BN¹¹⁺ at a bond length of 0.4: bounding the electron's mean position along the axis from both sides by a moment bootstrap

An electron moves around two fixed nuclei on the z axis: A, of charge 7, at z = −0.2, and B, of charge 5, at z = 0.2. Its distances are a from A and b from B. E is the ground-state energy. In atomic units, without the constant Coulomb energy between A and B,
  H = −∇²/2 + V, with V = −7/a − 5/b.
Take it as known from a trial state that E ≤ −38.186. The trial state's other means are not bounds, however. The task is to bound the electron's mean position along the axis in the exact state, without a basis set.

The configurations are |a − b| ≤ 0.4 ≤ a + b. Let c = (a² + b² − 0.16)/(2ab), the cosine of the angle between the directions to A and B. The lowest state is unique and has no nodes, so it is a function of a and b. With Δ = ∇²,
  |∇a|² = 1, |∇b|² = 1, ∇a·∇b = c, Δa = 2/a, Δb = 2/b.
The quantity to bound is the mean of O = 5a²/4 − 5b²/4. In the trial state, which comes from a large variational calculation, this mean is about −0.117 (computed).

Let ψ be the lowest state, ⟨X⟩ the mean of X with weight |ψ|², and g = ∇ ln ψ. For any function f, ⟨f(H − E)⟩ = 0, which after integrating by parts reads
  ⟨f|g|²/2 + f(V − E) − Δf/4⟩ = 0.
For any vector field Y, integrating by parts gives
  ⟨Y·g + div Y/2⟩ = 0,
where div(h∇v) = ∇h·∇v + hΔv. Here Y and ∇f must stay bounded near the charges, have no jumps, and grow at most like a power, so that no boundary term is left. The bootstrap keeps a few of these identities, forgets that they come from a wave function, and allows any probability distribution of the configuration and of g that satisfies them. The bound is the most extreme mean of any allowed distribution. An identity that this distribution already satisfies can't improve it alone. One that it violates may not either, if other distributions tie with it. To prove a bound, add the identities with multipliers, so that f and Y become sums. Completing the square in g gives
  ⟨f(V − E) − Δf/4 + div Y/2 − |Y|²/(2f)⟩ ≤ 0, provided that f ≥ 0.
As f ≥ 0, this stays true with E raised to −38.186. Call the function in these brackets U. Then if O + U ≥ C everywhere, ⟨O⟩ ≥ C, and if O − U ≤ C everywhere, ⟨O⟩ ≤ C. “Proved” means that this was verified rigorously for all configurations by Bernstein subdivision. Proved bounds are rounded outwards. Limits are for ε → 0⁺, and a vanishing probability can still add to a mean that is large there. The distributions are rounded, so they meet even the kept identities only to within about 3% of their terms.

Each round scans a list of 27 simple identities (28 for the upper bound) for single additions, taking each f with its matching Y. It also looks for groups, by adding all the identities up to some degree and, if they gain, dropping the least useful in turn. It sets aside additions that gain too little, are numerically doubtful, or would bring more than 6 new identities or 14 in all. Of the rest it keeps the one with the largest estimate of ln(old gap/new gap)/(n + 1), even if another has a better bound. Here n is the number of identities added, and the gap is to the trial state's mean of O. Any other additions shown are picked afterwards, and only if their bounds are worse and don't nearly tie. The tests on the distributions also come afterwards, and play no part in the choice.

First the lower bound. Start with (1), (2) and (3):
  (1) f = 1: ⟨|g|²⟩/2 − 7⟨1/a⟩ − 5⟨1/b⟩ − E = 0.
  (2) Y = ∇a: ⟨∇a·g⟩ + ⟨1/a⟩ = 0.
  (3) Y = ∇b: ⟨∇b·g⟩ + ⟨1/b⟩ = 0.
No bound is found with these alone, so the search first adds (4) and (5):
  (4) f = b: ⟨b|g|²⟩/2 − ⟨1/b⟩/2 − 5 − 7⟨b/a⟩ − E⟨b⟩ = 0.
  (5) Y = b∇a: ⟨b∇a·g⟩ + ⟨b/a⟩ + ⟨c⟩/2 = 0.
With f = 0.00116 + 0.0785b and Y = (0.004 + 0.56b)∇a + 0.054∇b, ⟨O⟩ ≥ −0.255 is proved.
The allowed distribution with the smallest ⟨O⟩ is about this one (computed), which no wave function has:
  probability 0.698 at a = 0.118, b = 0.518 (on the axis, on the side of A), with g = −7.03∇a − 1.3∇b
  probability 0.22 at a = 0.398, b = 0.028 (on the side of B), with g = −5.86∇a − 16.1∇b
  probability 0.055 at a = 0.14, b = 0.54 (on the axis, on the side of A), with g = −7.04∇a − 1.2∇b
  probability 0.027 at a = 0.375, b = 0.025 (between A and B, on the side of B), with g = −5.76∇a − 17.3∇b
  probability 0.054ε at a = 1/ε, b = 1/ε + 0.4 (far away, on the axis, on the side of A), with g = −7.13∇a

Round 1. Some of the candidate identities, tested on this distribution with E = −38.186:
  (6) Y = b∇b: ⟨b∇b·g⟩ + 3/2 = 0.
    Here the left side is −3.75 + 1.50 ≈ −2.25.
  (7) Y = a∇b: ⟨a∇b·g⟩ + ⟨a/b⟩ + ⟨c⟩/2 = 0.
    Here the left side is −2.64 + 3.71 + 0.36 ≈ 1.43.
  (8) f = a: ⟨a|g|²⟩/2 − ⟨1/a⟩/2 − 7 − 5⟨a/b⟩ − E⟨a⟩ = 0.
    Here the left side is 17.7 − 3.5 − 7.0 − 18.5 + 9.2 ≈ −2.1.
  (9) Y = a∇a: ⟨a∇a·g⟩ + 3/2 = 0.
    Here the left side is −1.48 + 1.50 ≈ 0.02.
Adding identities to those kept so far would give (computed):
  (6): ⟨O⟩ ≥ −0.180
  (7): ⟨O⟩ ≥ −0.237
  (7), (8) and (9): ⟨O⟩ ≥ −0.188
Keep (6). With f = 0.0026 + 0.079b and Y = (0.005 + 0.6b)∇a + (0.067 − 0.05b)∇b, ⟨O⟩ ≥ −0.181 is proved.
The allowed distribution with the smallest ⟨O⟩ is about this one (computed), which no wave function has:
  probability 0.855 at a = 0.132, b = 0.416 (on the side of A), with g = −7.18∇a − 1.3∇b
  probability 0.083 at a = 0.37, b = 0.05 (on the side of B), with g = −5.34∇a − 9.85∇b
  probability 0.062 at a = 0.25, b = 0.65 (on the axis, on the side of A), with g = −7.32∇a − 0.64∇b

Round 2. Some of the candidate identities, tested on this distribution with E = −38.186:
  (8) as above.
    Here the left side is 4.82 − 3.47 − 7.00 − 4.55 + 6.07 ≈ −4.13.
  (9) as above.
    Here the left side is −0.97 + 1.50 ≈ 0.53.
  (7) as above.
    Here the left side is −0.706 + 0.909 + 0.127 ≈ 0.330.
  (10) f = b²: ⟨b²|g|²⟩/2 − 3/2 − 7⟨b²/a⟩ − 5⟨b⟩ − E⟨b²⟩ = 0.
    Here the left side is 5.16 − 1.50 − 8.58 − 2.00 + 6.66 ≈ −0.26.
  (11) f = a²b: ⟨a²b|g|²⟩/2 − ⟨a²/b⟩/2 − 3⟨b⟩/2 − 5⟨a²⟩ − 7⟨ab⟩ − ⟨ac⟩ − E⟨a²b⟩ = 0.
    Here the left side is 0.280 − 0.135 − 0.600 − 0.151 − 0.410 − 0.030 + 0.355 ≈ −0.691.
  (12) Y = a²b∇a: ⟨a²b∇a·g⟩ + 2⟨ab⟩ + ⟨a²c⟩/2 = 0.
    Here the left side is −0.067 + 0.117 + 0.0008 ≈ 0.051.
  (13) Y = a²b∇b: ⟨a²b∇b·g⟩ + 3⟨a²⟩/2 + ⟨abc⟩ = 0.
    Here the left side is −0.0444 + 0.0452 + 0.0223 ≈ 0.0231.
  (14) f = ab: ⟨ab|g|²⟩/2 − ⟨a/b⟩/2 − ⟨b/a⟩/2 − 5⟨a⟩ − 7⟨b⟩ − ⟨c⟩/2 − E⟨ab⟩ = 0.
    Here the left side is 1.74 − 0.45 − 1.43 − 0.80 − 2.80 − 0.13 + 2.24 ≈ −1.63.
  (15) Y = ab∇a: ⟨ab∇a·g⟩ + 3⟨b⟩/2 + ⟨ac⟩/2 = 0.
    Here the left side is −0.434 + 0.600 + 0.015 ≈ 0.181.
  (16) Y = ab∇b: ⟨ab∇b·g⟩ + 3⟨a⟩/2 + ⟨bc⟩/2 = 0.
    Here the left side is −0.245 + 0.239 + 0.068 ≈ 0.062.
Adding identities to those kept so far would give (computed):
  (7), (8), (9) and (10): ⟨O⟩ ≥ −0.143
  (11), (12) and (13): ⟨O⟩ ≥ −0.168
  (14), (15) and (16): ⟨O⟩ ≥ −0.167
  (9): ⟨O⟩ ≥ −0.172
Keep (7), (8), (9) and (10). Leaving one of them out would give, for example (computed):
  (7), (8) and (9) alone: ⟨O⟩ ≥ −0.168
  (8), (9) and (10) alone: ⟨O⟩ ≥ −0.151
With f = 0.02834 − 0.046a + 0.0677b + 0.017b² and Y = (0.144 − 0.3a + 0.6b)∇a + (0.08 + 0.07a − 0.064b)∇b, ⟨O⟩ ≥ −0.144 is proved.
The allowed distribution with the smallest ⟨O⟩ is about this one (computed), which no wave function has:
  probability 0.605 at a = 0.16, b = 0.416 (on the side of A), with g = −6.64∇a − 1.2∇b
  probability 0.13 at a = 0.15, b = 0.41 (on the side of A), with g = −6.63∇a − 1.2∇b
  probability 0.11 at a = 0.315, b = 0.085 (between A and B, on the side of B), with g = −5.09∇a − 4.9∇b
  probability 0.076 at a = 0.35, b = 0.75 (on the axis, on the side of A), with g = −6.74∇a − 0.78∇b
  probability 0.062 at a = 0.6, b = 0.2 (on the axis, on the side of B), with g = −5.61∇a − 7.3∇b
  probability 0.017 at a = 0.0125, b = 0.3875 (between A and B, on the side of A), with g = −6.59∇a − 0.99∇b

Round 3. Some of the candidate identities, tested on this distribution with E = −38.186:
  (17) Y = a²∇b: ⟨a²∇b·g⟩ + ⟨a²/b⟩ + ⟨ac⟩ = 0.
    Here the left side is −0.413 + 0.297 + 0.062 ≈ −0.054.
  (18) Y = b²∇b: ⟨b²∇b·g⟩ + 2⟨b⟩ = 0.
    Here the left side is −0.729 + 0.781 ≈ 0.052.
  (19) Y = a²∇a: ⟨a²∇a·g⟩ + 2⟨a⟩ = 0.
    Here the left side is −0.489 + 0.430 ≈ −0.059.
  (20) f = a²: ⟨a²|g|²⟩/2 − 3/2 − 5⟨a²/b⟩ − 7⟨a⟩ − E⟨a²⟩ = 0.
    Here the left side is 2.58 − 1.50 − 1.48 − 1.50 + 2.33 ≈ 0.43.
Adding identities to those kept so far would give (computed):
  (17): ⟨O⟩ ≥ −0.1410
  (18): ⟨O⟩ ≥ −0.1377
  (19): ⟨O⟩ ≥ −0.1408
  (17), (19) and (20): ⟨O⟩ ≥ −0.1404
Keep (18). With f = 0.05348 − 0.064a + 0.054b + 0.053b² and Y = (0.245 − 0.45a + 0.77b)∇a + (0.1547 + 0.1a − 0.28b + 0.25b²)∇b, ⟨O⟩ ≥ −0.139 is proved.
The allowed distribution with the smallest ⟨O⟩ is about this one (computed), which no wave function has:
  probability 0.692 at a = 0.166, b = 0.377 (on the side of A), with g = −6.51∇a − 1.4∇b
  probability 0.15 at a = 0.27, b = 0.67 (on the axis, on the side of A), with g = −6.65∇a − 1.1∇b
  probability 0.094 at a = 0.34, b = 0.09 (on the side of B), with g = −4.36∇a − 4.47∇b
  probability 0.049 at a = 0.67, b = 0.27 (on the axis, on the side of B), with g = −5.21∇a − 5.66∇b
  probability 0.015 at a = 0.01, b = 0.41 (on the axis, on the side of A), with g = −6.63∇a − 0.99∇b

Round 4. Some of the candidate identities, tested on this distribution with E = −38.186:
  (21) f = b³: ⟨b³|g|²⟩/2 − 3⟨b⟩ − 7⟨b³/a⟩ − 5⟨b²⟩ − E⟨b³⟩ = 0.
    Here the left side is 2.29 − 1.17 − 3.47 − 0.86 + 3.22 ≈ 0.01.
  (22) Y = b³∇b: ⟨b³∇b·g⟩ + 5⟨b²⟩/2 = 0.
    Here the left side is −0.439 + 0.431 ≈ −0.008.
  (15) as above.
    Here the left side is −0.599 + 0.584 + 0.032 ≈ 0.017.
  (23) Y = b²∇a: ⟨b²∇a·g⟩ + ⟨b²/a⟩ + ⟨bc⟩ = 0.
    Here the left side is −1.23 + 1.10 + 0.14 ≈ 0.01.
  (24) Y = b³∇a: ⟨b³∇a·g⟩ + ⟨b³/a⟩ + 3⟨b²c⟩/2 = 0.
    Here the left side is −0.614 + 0.495 + 0.121 ≈ 0.002.
Adding identities to those kept so far would give (computed):
  (15): ⟨O⟩ ≥ −0.1371
  (23): ⟨O⟩ ≥ −0.1359
  (21), (22) and (24): ⟨O⟩ ≥ −0.1322
Keep (21), (22) and (24). Leaving one of them out would give, for example (computed):
  (21) and (22) alone: ⟨O⟩ ≥ −0.1371
  (21) and (24) alone: ⟨O⟩ ≥ −0.1359
With f = 0.06081 − 0.0644a − 0.0008b + 0.13b² and Y = (0.281 − 0.45a + 0.56b + 0.5b³)∇a + (0.1512 + 0.1a − 0.45b + 0.9b² − 0.5b³)∇b, ⟨O⟩ ≥ −0.1329 is proved.

Now the upper bound. Start with (1), (2) and (3).
No bound is found with these alone, so the search first adds (7) and (8).
With f = 0.001 + 0.054a and Y = 0.056∇a + (0.3a − 0.001)∇b, ⟨O⟩ ≤ 0.085 is proved.

Round 1. Adding identities to those kept so far would give (computed):
  (5): ⟨O⟩ ≤ 0.048
  (6): ⟨O⟩ ≤ 0.067
  (17), (19) and (20): ⟨O⟩ ≤ −0.037
Keep (17), (19) and (20). Leaving one of them out would give, for example (computed):
  (19) and (20) alone: ⟨O⟩ ≤ 0.024
With f = 0.03678 − 0.015a + 0.2a² and Y = (0.25 − 0.02a²)∇a + (0.026 + 0.2a + 1.3a²)∇b, ⟨O⟩ ≤ −0.035 is proved.
The allowed distribution with the largest ⟨O⟩ is about this one (computed), which no wave function has:
  probability 0.664 at a = 0.156, b = 0.366 (on the side of A), with g = −6.35∇a − 2.26∇b
  probability 0.31 at a = 0.458, b = 0.232 (on the side of B), with g = −3.42∇a − 5.43∇b
  probability 0.026 at a = 0.02, b = 0.42 (on the axis, on the side of A), with g = −6.84∇a − 0.83∇b
  probability 0.64ε at a = 0.4 + ε, b = ε (at B), with g = −3.93∇a − 5∇b

Round 2. Some of the candidate identities, tested on this distribution with E = −38.186:
  (9) as above.
    Here the left side is −1.52 + 1.50 ≈ −0.02.
  (18) as above.
    Here the left side is −0.346 + 0.652 ≈ 0.306.
  (5) as above.
    Here the left side is −2.06 + 2.26 + 0.08 ≈ 0.28.
Adding identities to those kept so far would give (computed):
  (9): no gain (meaning under about 1% of what is left to gain)
  (18): ⟨O⟩ ≤ −0.050
  (5): ⟨O⟩ ≤ −0.062
Keep (5). With f = 0.0229 − 0.005a + 0.14a² and Y = (0.118 + 0.1b + 0.1a²)∇a + (0.0368 + 0.09a + 0.9a²)∇b, ⟨O⟩ ≤ −0.059 is proved.
The allowed distribution with the largest ⟨O⟩ is about this one (computed), which no wave function has:
  probability 0.508 at a = 0.164, b = 0.439 (on the side of A), with g = −6.37∇a − 2.93∇b
  probability 0.27 at a = 0.48, b = 0.3 (on the side of B), with g = −3.24∇a − 5.45∇b
  probability 0.21 at a = 0.16, b = 0.24 (between A and B, on the side of A), with g = −5.63∇a − 2.89∇b
  probability 0.012 at a = 0.39, b = 0.01 (between A and B, on the side of B), with g = −3.18∇a − 4.94∇b
  probability ε at a = ε, b = 0.4 + ε (at A), with g = −6.9∇a − 1.6∇b

Round 3. Some of the candidate identities, tested on this distribution with E = −38.186:
  (14) as above.
    Here the left side is 2.38 − 0.61 − 1.12 − 1.26 − 2.48 − 0.07 + 3.19 ≈ 0.03.
  (15) as above.
    Here the left side is −0.543 + 0.532 + 0.034 ≈ 0.023.
  (16) as above.
    Here the left side is −0.464 + 0.377 + 0.043 ≈ −0.044.
  (4) as above.
    Here the left side is 9.8 − 2.1 − 5.0 − 15.7 + 13.5 ≈ 0.5.
  (6) as above.
    Here the left side is −1.69 + 1.50 ≈ −0.19.
  (18) as above.
    Here the left side is −0.688 + 0.709 ≈ 0.021.
Adding identities to those kept so far would give (computed):
  (14), (15) and (16): ⟨O⟩ ≤ −0.080
  (4) and (6): ⟨O⟩ ≤ −0.065
  (6): ⟨O⟩ ≤ −0.065
  (18): no gain
Keep (14), (15) and (16). Leaving one of them out would give, for example (computed):
  (14) and (16) alone: ⟨O⟩ ≤ −0.077
  (14) and (15) alone: ⟨O⟩ ≤ −0.065
With f = 0.02675 + 0.0516a + 0.072a² − 0.067ab and Y = (0.16 + 0.1b − 0.06a² + 0.3ab)∇a + (0.0464 + 0.42a + 0.43a² − 0.7ab)∇b, ⟨O⟩ ≤ −0.078 is proved.
The allowed distribution with the largest ⟨O⟩ is about this one (computed), which no wave function has:
  probability 0.488 at a = 0.18, b = 0.39 (on the side of A), with g = −6.48∇a − 2.58∇b
  probability 0.19 at a = 0.266, b = 0.453 (on the side of A), with g = −6.33∇a − 2.78∇b
  probability 0.13 at a = 0.56, b = 0.32 (on the side of B), with g = −3.43∇a − 4.39∇b
  probability 0.11 at a = 0.105, b = 0.295 (between A and B, on the side of A), with g = −6.41∇a − 2.38∇b
  probability 0.05 at a = 0.366, b = 0.043 (on the side of B), with g = −2.97∇a − 4.55∇b
  probability 0.032 at a = 0.02, b = 0.42 (on the axis, on the side of A), with g = −7.5∇a − 1.8∇b

Round 4. Some of the candidate identities, tested on this distribution with E = −38.186:
  (10) as above.
    Here the left side is 3.96 − 1.50 − 6.69 − 1.83 + 5.42 ≈ −0.64.
  (23) as above.
    Here the left side is −0.992 + 0.956 + 0.084 ≈ 0.048.
  (9) as above.
    Here the left side is −1.52 + 1.50 ≈ −0.02.
  (4) as above.
    Here the left side is 9.9 − 1.8 − 5.0 − 17.1 + 14.0 ≈ 0.0.
  (6) as above.
    Here the left side is −1.49 + 1.50 ≈ 0.01.
Adding identities to those kept so far would give (computed):
  (9): ⟨O⟩ ≤ −0.082
  (10) and (23): ⟨O⟩ ≤ −0.089
  (4) and (6): no gain
Keep (10) and (23). Leaving one of them out would give, for example (computed):
  (10) alone: ⟨O⟩ ≤ −0.087
  (23) alone: ⟨O⟩ ≤ −0.083
With f = 0.03176 + 0.0405a + 0.103a² − 0.06ab − 0.036b² and Y = (0.211 + 0.03b − 0.1a² + 0.3ab − 0.2b²)∇a + (0.0327 + 0.39a + 0.78a² − 0.8ab)∇b, ⟨O⟩ ≤ −0.087 is proved.

Together, −0.1329 ≤ ⟨O⟩ ≤ −0.087.